Moment bounds for a linear trimer of e_g ions with nine electrons

The cluster has six orbitals and nine electrons, with model parameters in eV:
- ions A and C: orbitals z² and x²−y² at ε = 0, with z² raised by 1; U = 3, J = 0.7
- ion B: orbitals z² and x²−y² at ε = −1, with z² raised by 1; U = 3, J = 0.7
Each atom has Σ εᵢnᵢ + U Σ nᵢ↑nᵢ↓, plus Kanamori's (U − 5J/2)nᵢnⱼ − 2J Sᵢ·Sⱼ + J(c†ᵢ↑c†ᵢ↓cⱼ↓cⱼ↑ + h.c.) for each pair of its orbitals. The hopping −t Σσ (c†ᵢσ cⱼσ + h.c.) has t = 0.6 for A(z²)–B(z²) and B(z²)–C(z²).

E(S) is this finite model's lowest energy with total spin S, measured from 16.5 eV, the rounded minimum without hopping. Do high-degree operators on single atoms or bilinears between atoms give the better lower bound?

Bounds are rounded outwards (lower ones down, upper ones up, after a tiny safety margin that can shift even round values). Gaps and percentages come from the printed numbers, and those marked ≤ are rounded up.

Writing n(s) for n electrons with spin s, the interacting atoms have these lowest energies at and near their fillings:
- A and C: 2(0) at 2.779; 2(1) at 1.9; 3(1/2) at 6.5; 4(0) at 13
- B: 2(0) at 0.779; 2(1) at −0.1; 3(1/2) at 3.5; 4(0) at 9

Without hopping, a lowest state has 3(1/2) on A, 3(1/2) on B and 3(1/2) on C, at 6.5 + 3.5 + 6.5. With it, numerical eigenvectors give E(1/2) ≤ −0.69381 and E(3/2) ≤ 0.00001. For certified lower bounds we minimize ⟨H⟩ over symmetric moments that make ⟨X†Y⟩ positive semidefinite for X and Y in one list for the whole cluster, in a state annihilated by Σnᵢ − 9, by the total Sᶻ − S and S⁺, and by operators that lead to an impossible sector. The list always has 1, c, c† and the bilinears within each atom.

One route adds the bilinears between atoms, which gives the D, Q and G conditions. The other makes each interacting atom's density matrix positive, and adds the spin-½ parts of its cubic operators c†cc and quintic ones c†c†ccc, with adjoints, in which just one orbital, a hopping one, appears an odd number of times. For example, with A's orbitals numbered in order, the commutator of c₁↑ with that atom's energy is c₁↑ + 3n₁↓c₁↑ + 0.9n₂↑c₁↑ + 1.6n₂↓c₁↑ − 0.7S⁻₂c₁↓ + 0.7c†₁↓c₂↓c₂↑. Spin dressing adds Sᶻc↑ + S⁻c↓, with an ion's spin and another atom's hopping electron.

constraints | moments for each S | seconds | E(1/2) ≥ | E(3/2) ≥ | gap/|E(1/2)|
atomic density matrices | 78, 78 | 0.2 | −1.698 | −0.00001 | 145%
those + cubic | 154, 154 | 0.5 | −0.7407 | −0.00001 | 6.8%
those + cubic + quintic | 326, 326 | 1.1 | −0.7366 | −0.00001 | 6.2%
DQG | 126, 126 | 0.3 | −0.69382 | −0.00001 | ≤0.01%
DQG + atomic density matrices | 136, 136 | 0.6 | −0.69382 | −0.00001 | ≤0.01%
both routes | 360, 360 | 1.5 | −0.69382 | −0.00001 | ≤0.01%
both + spin dressing | 474, 474 | 2.1 | −0.69382 | −0.00001 | ≤0.01%

For the doublet, which hopping takes down to −0.694 eV, DQG ends within 0.01 meV, while the atomic route leaves 42.79 meV. The trial states put the quartet 693.82 meV above the doublet, and the table proves at least 693.8 meV. These are some uncertified optimal moments for S = 1/2, each rounded on its own, where a hop is Σσ (c†c + h.c.).

mean of | first row | with cubic | DQG | last row | trial state, symmetrized
electrons in A(z²) | 1.000 | 0.989 | 0.952 | 0.952 | 0.952
electrons in A(x²−y²) | 2.000 | 1.929 | 1.996 | 1.996 | 1.996
electrons in B(z²) | 1.000 | 1.165 | 1.104 | 1.104 | 1.104
electrons in B(x²−y²) | 2.000 | 1.999 | 1.999 | 1.999 | 1.999
spin squared on A | 0.750 | 0.759 | 0.669 | 0.669 | 0.669
spin squared on B | 0.750 | 0.570 | 0.604 | 0.604 | 0.604
hop A(z²)–B(z²) | 1.414 | 1.038 | 0.979 | 0.979 | 0.979
spin product of A and B | −0.375 | −0.310 | −0.397 | −0.397 | −0.397

Scaling every hopping changes the comparison as follows, leaving out rows with a trial energy above −0.005 eV.

S | factor | E(S) ≤ | with cubic | gap | DQG | gap
1/2 | 0.25 | −0.052265 | −0.0545 | 4.3% | −0.052266 | ≤0.01%
1/2 | 0.5 | −0.19949 | −0.2107 | 5.6% | −0.19950 | ≤0.01%
1/2 | 2 | −2.05925 | −2.1300 | 3.4% | −2.05926 | ≤0.01%
1/2 | 4 | −5.21793 | −5.2671 | 0.94% | −5.21794 | ≤0.01%
3/2 | 2 | −0.58665 | −0.5886 | 0.33% | −0.58666 | ≤0.01%
3/2 | 4 | −2.25546 | −2.2591 | 0.16% | −2.25547 | ≤0.01%